The mixture A₅B₄C in a three-dimensional trap, with Gaussian forces

Five bosons A of mass 4, four bosons B of mass 2 and one particle C of mass 1 move in ℝ³, each with p²/2m + ½mx² (ħ = ω = 1). A pair at distance r has V = 0.4 exp(−r²/4) for AA, V = −0.2 exp(−r²/4) for AB, V = −0.2 exp(−r²/4) for AC, V = 0.4 exp(−r²/4) for BB and V = 0.4 exp(−r²/4) for BC. E is the ground-state energy.

Bounds, including those on the pairs' levels, are rounded outwards (lower ones down, upper ones up). The gap and percentages come from the printed numbers.

The total mass is 20 + 8 + 1 = 29. Post's identity makes H − 3/2 a sum of pair terms ½wp² + ½kr² + V, with k = mm′/29 and w = (m + m′)²/(29mm′). Bazley's projection certifies their levels.
pair | number | k | w | √(wk) | first order | level ≥
AA | 10 | 16/29 | 4/29 | 0.27586 | 0.4138 + 0.3352 | 0.7447
AB | 20 | 8/29 | 9/58 | 0.206897 | 0.3103 − 0.1546 | 0.1537
AC | 5 | 4/29 | 25/116 | 0.1724 | 0.2586 − 0.1330 | 0.1214
BB | 6 | 4/29 | 4/29 | 0.1379 | 0.2069 + 0.2862 | 0.4696
BC | 4 | 2/29 | 9/58 | 0.10345 | 0.1552 + 0.2481 | 0.3592
So E ≥ 1.5 + 10 × 0.7447 + 20 × 0.1537 + 5 × 0.1214 + 6 × 0.4696 + 4 × 0.3592 = 16.8824.

The internal kinetic energy of A₅ and B₄ can be reshared, since any normalized mix of pᵢ − P/N, pⱼ − P′/N′ and two species' relative momentum is conjugate to r, with P and P′ their total momenta. A share s from N bosons of total mass M gives like pairs w = 4s/M, and n unlike pairs √w = Σ√(s(N − 1)²/Mn) + √((M + M′)²/29MM′n). A gives 0.565 (was 20/29) to AA, 0.381 (was 8/29) to AB and 0.054 (was 1/29) to AC; B gives 0.932 (was 20/29) to AB, 0.058 (was 8/29) to BB and 0.01 (was 1/29) to BC (0.71 s to optimize).
pair | w, rounded down | √(wk) | first order | level ≥
AA | 0.565 × 1/5 ≥ 0.11300 | 0.24969 | 0.3745 + 0.3406 | 0.7110
AB | [√(0.381 × 1/25) + √(0.932 × 9/160) + √(49/5800)]² ≥ 0.19742 | 0.2334 | 0.3501 − 0.1500 | 0.1979
AC | [√(0.054 × 4/25) + √(441/2900)]² ≥ 0.23320 | 0.1793 | 0.2690 − 0.1311 | 0.1337
BB | 0.058 × 1/2 ≥ 0.029000 | 0.06325 | 0.0949 + 0.3399 | 0.4094
BC | [√(0.01 × 9/32) + √(81/928)]² ≥ 0.12143 | 0.09151 | 0.1373 + 0.2603 | 0.3496
Now E ≥ 1.5 + 10 × 0.7110 + 20 × 0.1979 + 5 × 0.1337 + 6 × 0.4094 + 4 × 0.3496 = 17.0913.

From above take exp(−½Σar²), with a = 0.48 for AA, 0.31 for AB, 0.16 for AC, 0.084 for BB and 0.027 for BC. A pair has ⟨r²⟩ = (3/2)R and ⟨exp(−r²/4)⟩ = (1 + R/4)^(−3/2), where R is its resistance in a network of conductances a. Modes within A have stiffness 5 × 0.48 + 4 × 0.31 + 1 × 0.16 = 3.8 and within B have stiffness 5 × 0.31 + 4 × 0.084 + 1 × 0.027 = 1.913. Energies are rounded up.
pair | R | (3/4)a(1/m + 1/m′) | (3/4)kR | ⟨V⟩ | all such pairs
AA | 2/3.8 ≈ 0.52632 | 0.18000 | 0.21779 | 0.33231 | 7.30100
AB | (4/5)/3.8 + (3/4)/1.913 + 1/6.295 ≈ 0.7614 | 0.17438 | 0.15754 | −0.15399 | 3.55860
AC | (4/5)/3.8 + 1/0.90615 ≈ 1.3141 | 0.15000 | 0.13595 | −0.13060 | 0.77675
BB | 2/1.913 ≈ 1.0455 | 0.06300 | 0.10816 | 0.28236 | 2.72112
BC | (3/4)/1.913 + 1/0.81657 ≈ 1.6167 | 0.03038 | 0.08363 | 0.24040 | 1.41764
With the centre of mass, E ≤ 17.2752.

So 17.0913 ≤ E ≤ 17.2752. The gap 0.1839 is 1.9% of the trial state's Σ|⟨V⟩| = 9.71, and resharing closed 53% of Post's. Gaussians of the unrounded widths overshoot the reshared levels by totals of 0.0013 for AA, 0.0021 for AB, 0.0237 for AC, 0.0115 for BB and 0.1231 for BC, leaving 0.0222 for the trial state's extra kinetic energy and rounding. Repulsion wins, as E is above the free 15.

Changing only AB gives:
V for AB | A's share to AB | Post | reshared | upper
0.2 exp(−r²/4) | 0.279 | 23.058 | 23.127 | 23.297
−0.1 exp(−r²/4) | 0.357 | 18.458 | 18.625 | 18.804
−0.4 exp(−r²/4) | 0.425 | 13.680 | 13.984 | 14.175